Barta's bound for the XXZ model on a 13-site fragment of the kagome lattice

For 13 spins 1/2, H = Σ (−SᵢˣSⱼˣ − SᵢʸSⱼʸ − 0.5 SᵢᶻSⱼᶻ) over 18 bonds: the path 6–7–…–11, 1–2, 1–4, 2–4, 3–6, 3–7, 4–8, 4–9, 5–10, 5–11, 7–12, 8–12, 9–13, 10–13. Bound the lowest energy E with total Sᶻ = 1/2, and the step from E to the lowest energy with Sᶻ = 3/2.

Bounds are rounded outwards (lower ones down, upper ones up) unless marked “about”, and the stars' minima are rounded down. Errors and the step's range come from the printed bounds.

Every exchange element is −1/2, though the graph has odd loops, so E ≥ min Hψ/ψ for any ψ > 0 on the 1716 configurations with 6 spins down. If a counts antiparallel bonds, ψ = 1 has Hψ/ψ = −2.25 − 0.25a. As a is at most 12 and averages 18×2×6×7/(13×12) = 126/13, −5.25 ≤ E ≤ −4.673.

Take ψ = tᵃ with t = 1.08. Exchanging an antiparallel bond's spins adds −½t^(the change in a) to the diagonal energy. The worst configuration at each a:
a | configurations | down spins of the worst | Hψ/ψ
12 | 491 | {1,3,5,9,10,12} | 0.75 − ½(11 + t⁻²) ≥ −5.179
10 | 650 | {1,3,4,5,8,9} | 0.25 − ½(5t² + 5) ≥ −5.166
8 | 420 | {1,5,7,8,11,12} | −0.25 − ½(t⁴ + 5t² + 2) ≥ −4.847
6 | 130 | {7,8,9,10,12,13} | −0.75 − ½(2t⁴ + 4t²) ≥ −4.444
4 | 25 | {3,5,6,7,10,11} | −1.25 − ½(2t⁴ + 2t²) ≥ −3.777
So E ≥ −5.179. Raising t worsens the row a = 10, and lowering it a = 12. Numerically, those values of a hold 35% and 56% of the true state's weight.

For comparison, a star of d bonds with Sᶻ = m has its lowest level at −Δ/4 − ½√((d+1)²/4 + (Δ² − 1)m²) if |m| ≤ (d − 1)/2, where Δ = −0.5 is the zz coupling. Its polarized states, at Δd/4, lie higher. H is half the sum of the stars of 2 and 4 bonds around every site, with the minima 0.125 − ½√(1.5² − 0.75×0.5²) and 0.125 − ½√(2.5² − 0.75×0.5²), so E ≥ ½(−8×0.594 − 5×1.107) = −5.1435.

The eigenvector certifies −4.87298 ≤ E ≤ −4.87297. Barta's and Rayleigh's bounds, each optimized, with parameters counted after symmetry and errors relative to that upper end:
  tᵃ (1 parameter): −5.178 (6.3%) and −4.800 (1.5%)
  a factor per bond and site (14 parameters): −5.013 (2.9%) and −4.846 (0.55%)
  + pairs at distance 2 (21 parameters): −4.901 (0.58%) and −4.87272 (0.0051%)
  + all pairs (26 parameters): −4.896 (0.47%) and −4.87276 (0.0043%)
Rayleigh's best t is about 1.155, and at its unrounded value Barta's bound is about −5.6.

With 5 spins down, such functions give [−4.776, −4.74884]. So by them alone the step lies between −4.776 + 4.87276 = 0.09676 and −4.74884 + 4.896 = 0.14716. That sector's eigenvector certifies [−4.74906, −4.74905], and the two eigenvectors narrow the difference to [0.12391, 0.12393].